Blume–Capel model on the triangular lattice, with J₁, J₂, J₃, J₄, J₅ and D

The infinite triangular lattice consists of the integer points (x, y), with metric R² = x² + xy + y². Each site has a spin S = 0 or ±1, and H = Σ J SᵢSⱼ + Σ D Sᵢ², counting each pair once, with couplings labelled by symmetry class.

class | R² | example | pairs per site
1 | 1 | (0,0) to (1,0) | 3
2 | 3 | (0,0) to (1,1) | 3
3 | 4 | (0,0) to (2,0) | 3
4 | 7 | (0,0) to (2,1) | 6
5 | 9 | (0,0) to (3,0) | 3

Bound the ground-state energy per site, E₀, for (J₁, J₂, J₃, J₄, J₅, D) = (−3, −2, 1, 1, 3, 10) and (8, 1, −2, −3, −3, 11).

With spatial averages Q = ⟨S²⟩ and C = ⟨SᵢSⱼ⟩, the energy per site is E = 3J₁C₁ + 3J₂C₂ + 3J₃C₃ + 6J₄C₄ + 3J₅C₅ + DQ. An inequality that holds in every state of a small cluster can be averaged over all the cluster's symmetry images. That makes it a linear constraint on these moments in any configuration, periodic or not. Below, a, b, c, … are the values on a cluster's sites, in order, and brackets give the classes of their pairs. Each step adds a constraint that the last optimum violates, and minimizes E again. The steps were picked from a wider search, with the final certificate known.

For (−3, −2, 1, 1, 3, 10), E = 10Q − 9C₁ − 6C₂ + 3C₃ + 6C₄ + 9C₅. Term by term, E ≥ −33 at the moments (Q, C₁, C₂, C₃, C₄, C₅) = (0, 1, 1, −1, −1, −1).
On the pair a (0,0), b (1,0) [in class 1], the integer N = a−b has ⟨N⟩ = 0 and ⟨N²⟩ = 2Q − 2C₁, so N(N−1) ≥ 0 gives L₁ = Q − C₁ ≥ 0. It was −1 at the last optimum; now linear programming gives E ≥ −24 at (0, 0, 1, −1, −1, −1).
On (0,0), (1,1) [in class 2], (a−b)(a−b−1) ≥ 0 gives L₂ = Q − C₂ ≥ 0. It was −1; now E ≥ −23 at (1, 1, 1, −1, −1, −1).
On the equilateral triangle a (0,0), b (3,0), c (0,3) [all pairs in class 5], ab + ac + bc ≥ −1 in all 3³ states, so L₃ = 1 + 3C₅ ≥ 0. It was −2; now E ≥ −17 at (1, 1, 1, −1, −1, −1/3).
On (0,0), (1,0), (2,0) [ab, bc in class 1; ac in 3], −ab + ac − bc ≥ −1 in all 3³ states, so L₄ = 1 − 2C₁ + C₃ ≥ 0. It was −2; now E ≥ −12 at (0, 0, 0, −1, −1, −1/3).
On the centred triangle a (0,0), b (3,0), c (1,1), d (0,3) [ac, bc, cd in 2; ab, ad, bd in 5], a² + b² + d² + 2ab − ac + 2ad − bc + 2bd − cd ≥ 0 in all 3⁴ states, so L₅ = Q − C₂ + 2C₅ ≥ 0. It was −2/3; now E ≥ −9 at (0, 0, 0, −1, −1, 0).
On a (1,−1), b (0,0), c (1,0), d (2,0), e (−1,1), f (0,1), g (1,1), k (0,2), add these lines, whose means follow the arrows:
  12(c² + f²) + 6(a² + b² + d² + e² + g² + k²) → 60Q
  −7(ab + be + dg + gk) − 13(bc + bf + cf + cg + fg) − 15(ac + cd + ef + fk) → −153C₁
  7bg + ad + af + ce + ck + df + ek → 13C₂
  12(ae + ag + bd + bk + dk + eg) → 72C₃
  ak + de → 2C₄
Over 3⁸ states the least sum is −27, so L₆ = 27 + 60Q − 153C₁ + 13C₂ + 72C₃ + 2C₄ ≥ 0. It was −47; now E ≥ −529/64 at (47/64, 47/64, 47/64, 15/32, −1, 0).
On a (0,−1), b (2,−1), c (−1,0), d (0,0), e (1,0), f (2,0), g (0,1), k (−1,2), l (0,2), add:
  5(a² + b² + c² + f² + k² + l²) + 4(d² + e² + g²) → 42Q
  10(ac + bf + kl) + 4(de + dg + eg) − 8(ad + be + cd + ef + gk + gl) → −6C₁
  −7(ae + bd + cg + dk + el + fg) → −42C₂
  10(ab + ck + fl) − 7(ag + bg + ce + df + dl + ek) → −12C₃
  10(af + ak + bc + bl + cl + fk) → 60C₄
  10(al + bk + cf) → 30C₅
Over 3⁹ states the least sum is 0, so L₇ = 7Q − C₁ − 7C₂ − 2C₃ + 10C₄ + 5C₅ ≥ 0. It was −747/64; now E ≥ −439/219 at (164/219, 0, 6/73, −1, −1/2, −1/3).
On the sites of L₇, add:
  2(a² + b² + c² + f² + k² + l²) → 12Q
  4(ac + bf + kl) + de + dg + eg − 2(ad + be + cd + ef + gk + gl) → 3C₁
  −2(ae + bd + cg + dk + el + fg) → −12C₂
  4(ab + ck + fl) − 2(ag + bg + ce + df + dl + ek) → 0, in class 3
  4(af + ak + bc + bl + cl + fk) → 24C₄
  4(al + bk + cf) → 12C₅
Over 3⁹ states the least sum is −1, so L₈ = 1 + 12Q + 3C₁ − 12C₂ + 24C₄ + 12C₅ ≥ 0. It was −7; now E ≥ −9/5 at (4/5, 7/15, 2/15, −1/15, −4/15, −1/3).
The certificate is E + 9/5 = (1088/5475)L₃ + (169/1825)L₄ + (4981/1825)L₅ + (4/73)L₆ + (947/1825)L₇ + (32/1095)L₈, in which no term is negative. From above, a search of periodic cells suggests S = 0 where x − y ≡ 0, 5 mod 10; S = −1 for 1, 2, 3, 4; otherwise S = +1 (10-site cell). Per cell SᵢSⱼ sums to 14 over 30, 4 over 30, −2 over 30, −16 over 60 and −10 over 30 pairs, which matches the optimum, so E₀ = −9/5.
Relative to the ordering energy (a uniformly random configuration’s energy minus this one’s), 20/3 + 9/5 = 127/15, the gap went 369%, 262%, 250%, 180%, 120%, 85%, 76%, 2.4%, 0, and dropping one constraint reopens it to 4.6% (L₃), 0.21% (L₄), 21% (L₅), 17% (L₆), 15% (L₇) or 2.4% (L₈). The simpler choice of S = −1 where y ≡ 0, 1 mod 6; S = +1 for 3, 4; otherwise S = 0 (6-site cell) has moments (2/3, 4/9, 1/9, 0, −2/9, −2/9), so the certificate's nonzero terms are L₃ = 1/3, L₄ = 1/9, L₅ = 1/9, L₇ = 1/9 and L₈ = 1, and it lies (1088/5475)·(1/3) + (169/1825)·(1/9) + (4981/1825)·(1/9) + (947/1825)·(1/9) + (32/1095)·1 = 7/15 above the lower bound.

For (8, 1, −2, −3, −3, 11), E = 11Q + 24C₁ + 3C₂ − 6C₃ − 18C₄ − 9C₅. With L₁ to L₈, E ≥ −60 at (0, −1, −1, 1, 1, 1).
On (0,0), (3,0) [in class 5], (b−a)(b−a−1) ≥ 0 gives L₉ = Q − C₅ ≥ 0. It was −1; now E ≥ −51 at (0, −1, −1, 1, 1, 0).
On (0,0), (2,0) [in class 3], (a−b)(a−b−1) ≥ 0 gives L₁₀ = Q − C₃ ≥ 0. It was −1; now E ≥ −49 at (1, −1, −1, 1, 1, 1).
On (0,0), (1,0), (3,0) [ab in 1; bc in 3; ac in 5], ab − ac − bc ≥ −1 in all 3³ states, so L₁₁ = 1 + C₁ − C₃ − C₅ ≥ 0. It was −2; now E ≥ −45 at (0, −1, −1, 0, 1, 0).
On the sites of L₁, a² + b² + 2ab ≥ 0 in all 3² states, so L₁₂ = Q + C₁ ≥ 0. It was −1; now E ≥ −37 at (1, −1, −1, −1, 1, 1).
On a (1,−1), b (0,0), c (1,0), d (3,0), e (0,1), add:
  ab + ac + bc + be + ce → 5C₁
  ae → C₂
  −cd → −C₃
  −(ad + de) → −2C₄
  −bd → −C₅
Over 3⁵ states the least sum is −2, so L₁₃ = 2 + 5C₁ + C₂ − C₃ − 2C₄ − C₅ ≥ 0. It was −6; now E ≥ −18 at (0, 0, 0, 0, 1, 0).
On a (0,0), b (1,0), c (2,0), d (3,0), e (0,1), f (2,1), add:
  6(a² + d²) + b² + c² + e² + f² → 16Q
  5(ab + ae + cd + df) + 2(be + cf) − 2bc → 22C₁
  −2(bf + ce) → −4C₂
  −2ef − 5(ac + bd) → −12C₃
  −5(af + de) → −10C₄
  −12ad → −12C₅
Over 3⁶ states the least sum is 0, so L₁₄ = 8Q + 11C₁ − 2C₂ − 6C₃ − 5C₄ − 6C₅ ≥ 0. It was −5; now E ≥ −151/10 at (1/145, 1/145, −92/145, −81/290, 1, −93/290).
On the centred hexagon a (1,0), b (2,0), c (0,1), d (1,1), e (2,1), f (0,2), g (1,2), add:
  2d² + a² + b² + c² + e² + f² + g² → 8Q
  3(ad + bd + cd + de + df + dg) + 2(ab + ac + be + cf + eg + fg) → 30C₁
  2(ae + af + bc + bg + cg + ef) → 12C₂
  2(ag + bf + ce) → 6C₃
Over 3⁷ states the least sum is 0, so L₁₅ = 4Q + 15C₁ + 6C₂ + 3C₃ ≥ 0. It was −1309/290; now E ≥ −3687/259 at (81/259, 75/259, −1, 5/37, 1, 81/259).
On a (1,0), b (2,0), c (3,0), d (0,1), e (3,1), f (0,2), g (0,3), k (1,3), add:
  2(b² + c² + e² + f² + g² + k²) → 12Q
  4(bc + ce + fg + gk) + ab + df → 18C₁
  4(be + fk) − (af + bd) → 6C₂
  ac + dg − 4(bf + ek) → −6C₃
  ae + dk − (ag + cd) − 4(bg + bk + cf + ck + ef + eg) → −24C₄
  −(ak + de) − 4cg → −6C₅
Over 3⁸ states the least sum is 0, so L₁₆ = 2Q + 3C₁ + C₂ − C₃ − 4C₄ − C₅ ≥ 0. It was −1024/259; now E ≥ −781/123 at (1, −145/369, 301/369, −1, 151/369, 1).
On a (1,0), b (2,0), c (3,0), d (0,1), e (3,1), f (0,2), g (2,2), k (0,3), l (1,3), add:
  8(a² + c² + d² + e² + k² + l²) + 4(b² + f² + g²) → 60Q
  14(ad + ce + kl) + 8(ab + bc + df + eg + fk + gl) → 90C₁
  3(af + bd + be + cg + fl + gk) → 18C₂
  −4(bf + bg + fg) → −12C₃
  −8(ae + ak + cd + cl + dl + ek) − 11(ag + bk + bl + cf + dg + ef) → −114C₄
  −14(al + ck + de) → −42C₅
Over 3⁹ states the least sum is 0, so L₁₇ = 10Q + 15C₁ + 3C₂ − 2C₃ − 19C₄ − 7C₅ ≥ 0. It was −56/9; now E ≥ −2697/913 at (69/83, −173/913, −183/913, 219/913, 19/913, 521/913).
The certificate is E + 2697/913 = (18/913)L₁₁ + (2679/1826)L₁₃ + (480/913)L₁₄ + (68/913)L₁₅ + (861/1826)L₁₆ + (507/913)L₁₇. Take S = 0 where 8x − y ≡ 0, 1, 4, 5, 9, 16, 20, 21, 24, 25, 29, 36 mod 40; S = −1 for 2, 7, 10, 12, 13, 15, 18, 23, 26, 28, 31, 34, 37, 39; otherwise S = +1 (40-site cell). Per cell SᵢSⱼ sums to −12 over 120, −36 over 120, 24 over 120, 4 over 240 and 60 over 120 pairs, and the moments are (7/10, −1/10, −3/10, 1/5, 1/60, 1/2), so −2697/913 ≤ E₀ ≤ −8/5. The gap, (18/913)·(1/5) + (2679/1826)·(7/15) + (480/913)·(49/60) + (68/913)·(1/10) + (861/1826)·(1/30) + (507/913)·(23/60) = 6181/4565, comes from L₁₁ = 1/5, L₁₃ = 7/15, L₁₄ = 49/60, L₁₅ = 1/10, L₁₆ = 1/30 and L₁₇ = 23/60. The search did not close it.
Relative to the ordering energy, 22/3 + 8/5 = 134/15, the gap went 654%, 553%, 531%, 486%, 396%, 184%, 151%, 141%, 53%, 15%, and dropping one constraint widens it to 24% (L₁₃), 41% (L₁₄), 21% (L₁₅), 18% (L₁₆) or 53% (L₁₇). Dropping another loses only 0.052% (L₁₁) of that energy. The simpler choice of S = 0 where y ≡ 0, 4 mod 8; S = −1 for 1, 3, 6; otherwise S = +1 (8-site cell) has moments (3/4, −1/12, −1/3, 1/4, 0, 7/12), so the certificate's nonzero terms are L₁₁ = 1/12, L₁₃ = 5/12, L₁₄ = 3/4, L₁₅ = 1/2, L₁₆ = 1/12 and L₁₇ = 2/3, and it lies (18/913)·(1/12) + (2679/1826)·(5/12) + (480/913)·(3/4) + (68/913)·(1/2) + (861/1826)·(1/12) + (507/913)·(2/3) = 2655/1826 above the lower bound.

The searches whose results were kept took 4 s.